Magnetization steps of spins 3/2 on a polyhedron of 6 triangles and 6 quadrilaterals

All 11 sites have spin s = 3/2. H = Σ J Sᵢ·Sⱼ over 21 bonds:
J = 1 on the path 1–2–…–11, 1–3, 1–4, 2–4, 2–7, 3–6, 5–7, 5–11, 6–9, 8–10, 8–11, 9–11
Bound the lowest energy E(S) of each total spin. With M the total Sᶻ, which M are provably the ground state's in H − hM?

Bounds on E(S) are rounded outwards (lower ones down, upper ones up), and the largest ε is rounded up. Gaps, steps and percentages come from the printed numbers.

The polarized state has E(33/2) = 21×2.25 = 47.25. A magnon Σ uᵢS⁻ᵢ lowers this by ε if εuᵢ = Σⱼ J sⱼ(uᵢ − uⱼ). Here Σⱼ J sⱼ is 4.5 on {1,10} and 6 on {2…9,11}, which leads to ε(ε − 15/2)²(ε² − (15/2)ε + 27/4)(ε² − (21/2)ε + 99/4)(ε² − 15ε + 207/4)² = 0. The largest ε is the top root of ε² − 15ε + 207/4, just under 9.6214 (2-fold). With each spin split into 2s spins 1/2, magnons are bosons whose hard cores and SᶻSᶻ repulsion (J > 0) only raise the energy, so E(33/2 − k) ≥ 47.25 − 9.6214k, and ε is the saturation field.

For S = 3/2, split H − M into solvable pieces, whose minima add up to a lower bound. S(A) sums the spins on the sites A, and a ⊗ b → c gives the sizes of two spins and of their sum. M′ is a piece's own M:
  S₅·S(4,11) is least at 3/2 ⊗ 3 → 3/2: −6; likewise S₆·S(3,9) and S₇·S(2,8)
  0.5 S(5,6,7)² − M′ is least at spin 1/2: 0.5×0.75 − 1×(1/2) = −0.125
  0.5 S(1,2,3,4)² − M′ is least at spin 0: 0.5×0 − 1×0 = 0; likewise S(8,9,10,11)²
The pieces' fields total 1 on every site. Subtract the squares' s(s+1) terms, 20.625. The sum is −3×6 − 0.125 − 20.625 = −38.75, so at M = S, E(S) ≥ −38.75 + S.

A moment bound minimizes ⟨H⟩ requiring only ⟨O†O⟩ ≥ 0 for spin polynomials O of a given degree (at degree 3, scalars and vectors on connected sites), and that S² acts as S(S+1) in the moments used. From degree 2 it also uses two facts about a sector's lowest state: ⟨[H, Sᵢ·Sⱼ×Sₖ]⟩ = 0, and ⟨[O, [H, O]]⟩ ≥ 0 for O = Σ c Sᵢ·Sⱼ. At S = 3/2 the sizes are 10 (<0.1 s), 181 (0.2 s) and 1023 (2 s) moments. Certified bounds on E(S), with the pieces retuned for each S:
S | multiplets | magnons ≥ | pieces ≥ | degree 1 ≥ | degree 2 ≥ | degree 3 ≥ | trial ≤
31/2 | 10 | 37.628 | 37.500 | 22.413 | 37.302 | 37.628 | 37.629
29/2 | 55 | 28.007 | 27.750 | 13.844 | 28.081 | 28.467 | 28.660
27/2 | 220 | 18.385 | 18.500 | 5.896 | 19.558 | 20.025 | 20.235
25/2 | 704 | 8.764 | 9.750 | −1.437 | 11.711 | 12.232 | 12.584
23/2 | 1892 | −0.857 | 2.250 | −8.162 | 4.525 | 5.067 | 5.478
21/2 | 4400 | −10.479 | −4.750 | −14.281 | −2.018 | −1.481 | −1.073
19/2 | 9020 | −20.100 | −11.250 | −19.800 | −7.935 | −7.416 | −6.930
17/2 | 16,500 | −29.722 | −17.250 | −24.719 | −13.237 | −12.740 | −12.234
15/2 | 27,148 | −39.343 | −23.250 | −29.041 | −17.929 | −17.454 | −16.957
13/2 | 40,348 | −48.964 | −27.250 | −32.765 | −22.014 | −21.558 | −21.054
11/2 | 54,220 | −58.586 | −30.750 | −35.892 | −25.492 | −25.053 | −24.573
9/2 | 65,680 | −68.207 | −32.750 | −38.420 | −28.360 | −27.940 | −27.506
7/2 | 71,060 | −77.829 | −34.750 | −40.347 | −30.617 | −30.218 | −29.855
5/2 | 67,232 | −87.450 | −36.250 | −41.667 | −32.225 | −31.854 | −31.548
3/2 | 52,844 | −97.071 | −37.250 | −42.372 | −33.116 | −32.720 | −32.489
1/2 | 29,150 | −106.693 | −38.250 | −42.425 | −33.370 | −32.899 | −32.545

Relative to the spectrum's width, about 47.25 + 32.545 = 79.795, the worst gaps to the trial energies are 93% for magnons (at S = 1/2), 7.9% for pieces (at S = 15/2), 19% for degree 1 (at S = 31/2), 1.3% for degree 2 (at S = 19/2) and 0.63% for degree 3 (at S = 17/2).

M = S is lowest wherever its trial energy − hS is below the lower bound − hS′ of every other spin S′. That proves these steps below saturation:
  M = 3/2 between h = −32.489 + 32.899 = 0.41 and −31.854 + 32.489 = 0.635
  M = 5/2 between h = −31.548 + 32.72 = 1.172 and −30.218 + 31.548 = 1.33
  M = 27/2 between h = 20.235 − 12.232 = 8.003 and 28.467 − 20.235 = 8.232
  M = 29/2 between h = 28.66 − 20.025 = 8.635 and 37.628 − 28.66 = 8.968
  M = 31/2 between h = 37.629 − 28.467 = 9.162 and 47.25 − 37.629 = 9.621
The widest of these, at 31/33 of the full M, spans 4.8% of the saturation field. The table leaves M = 1/2, 7/2, 9/2, 11/2, 13/2, 15/2, 17/2, 19/2, 21/2, 23/2 and 25/2 undecided.